A ground-state bootstrap for a spin-½ chain with XZX, XZ, ZX and YY terms

Each site n ∈ ℤ has a spin ½, with Pauli matrices Xₙ, Yₙ, Zₙ, and

H = Σₙ [−XₙZₙ₊₁Xₙ₊₂ − 2 (XₙZₙ₊₁ + ZₙXₙ₊₁) + 0.5 YₙYₙ₊₁].

Without a trial state, bound ⟨XₙZₙ₊₁Xₙ₊₂⟩ and the energy per site, e, in every translation-invariant ground state.

Bounds are rounded outwards (lower ones down, upper ones up). Widths and percentages come from the printed bounds.

A ground state is stationary and no local operator A can lower its energy, so ⟨[H, A]⟩ = 0 and ⟨A†[H, A]⟩ ≥ 0. Here

[H, Xₙ] = 2i(−2Xₙ₋₁Yₙ − 0.5Yₙ₋₁Zₙ − 2YₙXₙ₊₁ − 0.5ZₙYₙ₊₁ − Xₙ₋₁YₙXₙ₊₁),
[H, Yₙ] = 2i(2Xₙ₋₁Xₙ − 2Zₙ₋₁Zₙ + 2XₙXₙ₊₁ − 2ZₙZₙ₊₁ − Xₙ₋₂Zₙ₋₁Zₙ + Xₙ₋₁XₙXₙ₊₁ − ZₙZₙ₊₁Xₙ₊₂),
[H, Zₙ] = 2i(0.5Yₙ₋₁Xₙ + 2Zₙ₋₁Yₙ + 0.5XₙYₙ₊₁ + 2YₙZₙ₊₁ + Xₙ₋₂Zₙ₋₁Yₙ + YₙZₙ₊₁Xₙ₊₂).

A semidefinite program over locally translation-invariant density matrices on four spins gives only ⟨XₙZₙ₊₁Xₙ₊₂⟩ ≥ −1. Each line adds one equation, or the real part of one inequality, rescaled and with its strings translated to the origin. It was picked for its gain and brevity, from up to 12 violated ones tried at that step. Its value at the previous optimum and the program's new bound follow. Any last steps that gained almost nothing are left out.
- A = Z₁ − iY₁Z₂: ⟨2X₁ − 8X₁Z₂ + 2Y₁Y₂ − 5Z₁X₂ + 4Z₁Z₃ − 5X₁Z₂X₃ + 2X₁Z₂Z₄⟩ ≤ −4 (was 5.00), and now ⟨XₙZₙ₊₁Xₙ₊₂⟩ ≥ −0.754.
- A = X₁Y₂X₃: ⟨2X₁ + 8X₁X₂ − X₁Z₃ − Z₁X₃ − 8X₁Y₂Y₃X₄ − X₁Y₂Z₃Y₄ − Y₁Z₂Y₃X₄⟩ = 0 (was −3.23), and now ⟨XₙZₙ₊₁Xₙ₊₂⟩ ≥ −0.652.
- A = Y₁: ⟨4X₁X₂ − 4Z₁Z₂ + X₁X₂X₃ − X₁Z₂Z₃ − Z₁Z₂X₃⟩ = 0 (was 1.53), and now ⟨XₙZₙ₊₁Xₙ₊₂⟩ ≥ −0.559.
- A = Z₁ + 2X₂ + 2iX₁Y₂: ⟨8X₁ − 32X₁Z₂ + Y₁Y₂ − 14Z₁X₂ + 16X₁X₃ − 2Y₁Y₃ − 14X₁Z₂X₃ − 4Y₁Y₂X₃ + 4Z₁X₂X₃⟩ ≤ −14 (was −9.79), and now ⟨XₙZₙ₊₁Xₙ₊₂⟩ ≥ −0.544.

Starting afresh from ⟨XₙZₙ₊₁Xₙ₊₂⟩ ≤ 1:
- A = X₁Y₂X₃: ⟨2X₁ + 8X₁X₂ − X₁Z₃ − Z₁X₃ − 8X₁Y₂Y₃X₄ − X₁Y₂Z₃Y₄ − Y₁Z₂Y₃X₄⟩ = 0 (was −8.00), and now ⟨XₙZₙ₊₁Xₙ₊₂⟩ ≤ 0.777.
- A = Y₁: ⟨4X₁X₂ − 4Z₁Z₂ + X₁X₂X₃ − X₁Z₂Z₃ − Z₁Z₂X₃⟩ = 0 (was 2.03), and now ⟨XₙZₙ₊₁Xₙ₊₂⟩ ≤ 0.721.
- A = X₁Y₂: ⟨4X₁ − Z₁ + 2X₁X₂ + 4X₁X₂X₃ − 4X₁Y₂Y₃ − 4X₁Z₂Z₃ − Y₁Z₂Y₃ − 2X₁Z₂Z₃X₄⟩ = 0 (was −0.69), and now ⟨XₙZₙ₊₁Xₙ₊₂⟩ ≤ 0.719.

Starting afresh from e ≤ 3.370:
- A = Y₂ − iX₁X₂: ⟨2X₁ − 8X₁Z₂ + 5Y₁Y₂ − 8Z₁X₂ + 4X₁X₃ + 2X₁Y₂Y₃ − 5X₁Z₂X₃⟩ ≤ −4 (was 18.49), and now e ≤ 0.110.
- A = 3Z₁ − iY₁Z₂: ⟨6X₁ − 24X₁Z₂ + 10Y₁Y₂ − 23Z₁X₂ + 12Z₁Z₃ − 21X₁Z₂X₃ + 6X₁Z₂Z₄⟩ ≤ −12 (was 9.24), and now e ≤ 0.016.
- A = X₁Z₂ + 2Y₁Y₂ + Z₁X₂: ⟨10X₁Z₂ − Y₁Y₂ + 10Z₁X₂ + 8X₁X₃ − Y₁Y₃ + 8Z₁Z₃ + 5X₁Z₂X₃ + 2X₁Z₂Z₄ + 2Z₁Z₃X₄⟩ ≥ 0 (was −13.89), and now e ≤ −0.210.

The state may be averaged over complex conjugation and over the Pauli strings that commute with H, which settles many equations. With the remaining ones that fit the window (for single strings A within it), and the inequalities of all A on k adjacent spins, the bounds are as follows. Widths are those of e, relative to the estimate |e| ≈ 2.93408 from the trial state below.

spins | k | equations | ⟨XₙZₙ₊₁Xₙ₊₂⟩ | e | width / |e| | time
3 | 1 | 1 | −0.845 to 1 | −3.210 to 0.196 | 116% | 0.06 s
4 | 2 | 6 | −0.468 to 0.695 | −3.001 to −1.132 | 64% | 0.1 s
5 | 3 | 28 | 0.446 to 0.670 | −2.9488 to −2.655 | 10% | 2 s
6 | 3 | 120 | 0.610 to 0.664 | −2.9485 to −2.872 | 2.6% | 31 s

A matrix-product state of bond dimension 16 has ⟨XₙZₙ₊₁Xₙ₊₂⟩ = 0.6569 and proves e ≤ −2.93408. On five spins:

conditions | ⟨XₙZₙ₊₁Xₙ₊₂⟩
equations only | −0.662 to 0.673
equations, k = 1 | −0.516 to 0.673
equations, k = 2 | −0.377 to 0.672
equations, k = 3 | 0.446 to 0.670
e ≤ −2.93408 only | 0.553 to 0.704
equations, k = 3, e ≤ −2.93408 | 0.626 to 0.661

The interval from commutators, of width 0.224, is 1.5 times wider than the one from the trial energy, of width 0.151. On five spins positivity alone gives e ≥ −2.9509, and commutators raise that to −2.9488, closing about 12% of its gap to −2.93408. Without a trial state, the best bounds are 0.610 ≤ ⟨XₙZₙ₊₁Xₙ₊₂⟩ ≤ 0.664 and −2.9485 ≤ e ≤ −2.872. They come from the first table's row for six spins. The programs' certificates are not printed.